The saturation field of the spin-1 Heisenberg J₁–J₂–J₃ chain

Each site n ∈ ℤ has a spin Sₙ of length 1 (ħ = 1), and

H = H₀ − h Sᶻ_total, with H₀ = Σₙ [Sₙ·Sₙ₊₁ + Sₙ·Sₙ₊₂ + 0.25 Sₙ·Sₙ₊₃].

Bracket h_sat, the least h at which the polarized state is a ground state.

Upper bounds are rounded up.

The polarized state has ⟨H₀⟩ = 2 × 1 + 0.25 × 1 = 2.25 per site. A magnon (one spin lowered by a step) of momentum k costs h + T(k), with T(k) = −4.5 + 2 cos k + 2 cos 2k + 0.5 cos 3k.

With u = cos k, h + T = h + 2u³ + 4u² + 0.5u − 6.5. This is h at k = 0 and h − 5 at k = π. Over all k, the largest root in h occurs at k ≈ 0.521π. Below it a magnon lowers the energy, so h_sat ≥ h₁ = (305 + 13√13)/54 ≈ 6.51615.

For each spin let ν = s − Sᶻ and β = S⁺/√(2s). Then, summing the quadratic form over sites, H = const + β†(h + T)β + V, with

V = Σₙ [νₙνₙ₊₁ + νₙνₙ₊₂ + 0.25 νₙνₙ₊₃ + (h − 4.5) νₙ(νₙ − 1)/2].

Every part is nonnegative at h₁, so h_sat = h₁ exactly.

For comparison, H is the sum of the translates of

K = (1/3) (S₁·S₂ + S₂·S₃ + S₃·S₄) + (1/2) (S₁·S₃ + S₂·S₄) + (1/4) S₁·S₄ − h[(1/4) (Sᶻ₁ + Sᶻ₂ + Sᶻ₃ + Sᶻ₄)],

whose polarized state lies below all its states with 1, 2, 3 and 4 magnons beyond h ≈ 6.667, 5.925, 5.082 and 4.273 respectively (no larger number needs more than the highest of these), so h_sat ≤ 6.667. Adding to K the best terms that cancel between translates gives 6.51616.

With coupling g on Sₙ·Sₙ₊₃, the cluster S₁…S₅ confirms each h₁ as h_sat to 0.00001:

g | h₁ | reached at
−0.25 | (107 + 37√37)/54 ≈ 6.1493 | k ≈ 0.613π
0.125 | 343/54 ≈ 6.3519 | cos k = −1/6
0.375 | 6.7538 | k ≈ 0.490π
0.5 | (172 + 7√7)/27 ≈ 7.0563 | k ≈ 0.466π
0.75 | 7.7931 | k ≈ 0.432π
1 | (196 + 14√7)/27 ≈ 8.6311 | k ≈ 0.412π